A parabolic quantum dot with Rashba coupling in a magnetic field

An electron in the continuum plane has H = ½π² + 4.5r² + 2(σ_xπ_y − σ_yπ_x) + ½σ_z, with π = p + 1.25(−y, x) for a field B = 2.5, Pauli matrices σ and ħ = m = e = 1. Enclose E, the second level with J = L_z + σ_z/2 = 3/2.

Bounds, including intermediate ones, are rounded outwards (lower ones down, upper ones up). Relative gaps and percentages come from the printed numbers.

The Fock–Darwin frequencies are Ω = √(9 + 1.5625) = 3.25 and Ω ± B/2 = 4.5 and 2. With n₊ and n₋ circular quanta, L_z = n₊ − n₋ and the energy is 3.25 + 4.5n₊ + 2n₋ + ½σ_z. The coupling raises n₊ while turning ↑ to ↓, with the squared element (2·4.5)²(n₊ + 1)/3.25 = (324/13)(n₊ + 1), and raises n₋ while turning ↓ to ↑, with (64/13)(n₋ + 1). The sector is a chain with energies aᵢ and bonds bᵢ from i to i + 1:
i | n₊, n₋, spin | aᵢ | bᵢ²
0 | 1, 0, ↑ | 8.25 | 648/13
1 | 2, 0, ↓ | 11.75 | 64/13
2 | 2, 1, ↑ | 14.75 | 972/13
3 | 3, 1, ↓ | 18.25 | 128/13
4 | 3, 2, ↑ | 21.25 | 1296/13
5 | 4, 2, ↓ | 24.75 | 192/13
6 | 4, 3, ↑ | 27.75 | 1620/13
7 | 5, 3, ↓ | 31.25 | 256/13
8 | 5, 4, ↑ | 34.25 | 1944/13
9 | 6, 4, ↓ | 37.75 | 320/13
10 | 6, 5, ↑ | 40.75 | 2268/13
11 | 7, 5, ↓ | 44.25 | 384/13

Cutting the chain gives upper bounds. For lower bounds, Cauchy–Schwarz trades each bond b of the tail for shifts −w and −b²/w of its two sites. If the tail then stays above ε, there are at most as many levels below ε as negative pivots dᵢ = aᵢ − ε − bᵢ²/dᵢ₊₁.

Keep 5 sites, with w alternating between 6.1 and 1.1 from b₄ on. Site 5 becomes 24.75 − 1.1 − (1296/13)/6.1 ≥ 7.30, and site 6 becomes 27.75 − 6.1 − (192/13)/1.1 ≥ 8.22. Every two sites these rise by 2.4 and 2.0. At ε = 7.22:
  d₄ = 14.03 − 6.1 ≈ 7.93
  d₃ = 11.03 − (128/13)/7.93 ≈ 9.78837
  d₂ = 7.53 − (972/13)/9.78837 ≈ −0.10858
  d₁ = 4.53 + (64/13)/0.10858 ≈ 49.87
  d₀ = 1.03 − (648/13)/49.87 ≈ 0.030
With one negative pivot, E ≥ 7.22. The plain cut at ε = 7.44 has
  d₄ = 13.81
  d₃ = 10.81 − (128/13)/13.81 ≈ 10.097
  d₂ = 7.31 − (972/13)/10.097 ≈ −0.0951
  d₁ = 4.31 + (64/13)/0.0951 ≈ 56.1
  d₀ = 0.81 − (648/13)/56.1 ≈ −0.079
With two negative pivots, E ≤ 7.44.

Keep 10 sites, with w alternating between 0.86 and 4.9 from b₉ on. Site 10 becomes 40.75 − 4.9 − (320/13)/0.86 ≥ 7.2274597, and site 11 becomes 44.25 − 0.86 − (2268/13)/4.9 ≥ 7.7856043. Every two sites these rise by 0.78 and 1.4. At ε = 7.2263234:
  d₉ = 30.5236766 − 0.86 ≈ 29.66368
  d₈ = 27.0236766 − (1944/13)/29.66368 ≈ 21.98255
  d₇ = 24.0236766 − (256/13)/21.98255 ≈ 23.127861
  d₆ = 20.5236766 − (1620/13)/23.127861 ≈ 15.1355698
  d₅ = 17.5236766 − (192/13)/15.1355698 ≈ 16.54788045
  d₄ = 14.0236766 − (1296/13)/16.54788045 ≈ 7.999200656
  d₃ = 11.0236766 − (128/13)/7.999200656 ≈ 9.7927843809
  d₂ = 7.5236766 − (972/13)/9.7927843809 ≈ −0.1114583995
  d₁ = 4.5236766 + (64/13)/0.1114583995 ≈ 48.6933125
  d₀ = 1.0236766 − (648/13)/48.6933125 ≈ 0.0000010
With one negative pivot, E ≥ 7.2263234. The plain cut at ε = 7.2263253 has
  d₉ = 30.5236747
  d₈ = 27.0236747 − (1944/13)/30.5236747 ≈ 22.1245771
  d₇ = 24.0236747 − (256/13)/22.1245771 ≈ 23.13360988
  d₆ = 20.5236747 − (1620/13)/23.13360988 ≈ 15.13690691
  d₅ = 17.5236747 − (192/13)/15.13690691 ≈ 16.547964744
  d₄ = 14.0236747 − (1296/13)/16.547964744 ≈ 7.999229444
  d₃ = 11.0236747 − (128/13)/7.999229444 ≈ 9.792786911
  d₂ = 7.5236747 − (972/13)/9.792786911 ≈ −0.111458327
  d₁ = 4.5236747 + (64/13)/0.111458327 ≈ 48.6933393
  d₀ = 1.0236747 − (648/13)/48.6933393 ≈ −0.00000029
With two negative pivots, E ≤ 7.2263253.

In exact arithmetic, with gaps relative to the oscillator energy 3.25:
sites | first w | lower | upper | relative gap | seconds
2 | 2.5 | 5 | 18 | 4.0 | 0.04
3 | 7.8 | 7.0 | 14.0 | 2.2 | 0.04
4 | 1.3 | 7.19 | 7.72 | 0.16 | 0.04
5 | 6.1 | 7.22 | 7.44 | 0.068 | 0.04
6 | 1.01 | 7.225 | 7.246 | 0.0065 | 0.04
8 | 0.9 | 7.22632 | 7.22660 | 8.6e-5 | 0.04
10 | 0.86 | 7.2263234 | 7.2263253 | 5.8e-7 | 0.04
12 | 0.84 | 7.2263234656 | 7.2263234729 | 2.2e-9 | 0.05

The eigenstate's weights on sites 0 to 9 are about 0.05800, 0.00122, 0.48324, 0.37676, 0.05797, 0.02111, 0.00136, 3.2e-4, 1.3e-5 and 2.2e-6 (uncertified). They give ⟨σ_z⟩ ≈ 0.201. Second-order perturbation theory from site 1 gives 11.75 + (648/13)/3.5 − (64/13)/3 ≈ 24.351, which is above the best upper bound by 527% of 3.25.

The lowest level at six values of J:
J | without the coupling | lower | upper
3/2 | 8.25 | 2.46382 | 2.46383
1/2 | 3.75 | −0.05651 | −0.05649
−1/2 | 2.75 | 0.40316 | 0.40317
−3/2 | 4.75 | 1.57260 | 1.57261
−5/2 | 6.75 | 2.91932 | 2.91933
−7/2 | 8.75 | 4.36129 | 4.36130
Of these, J = 1/2 is the lowest.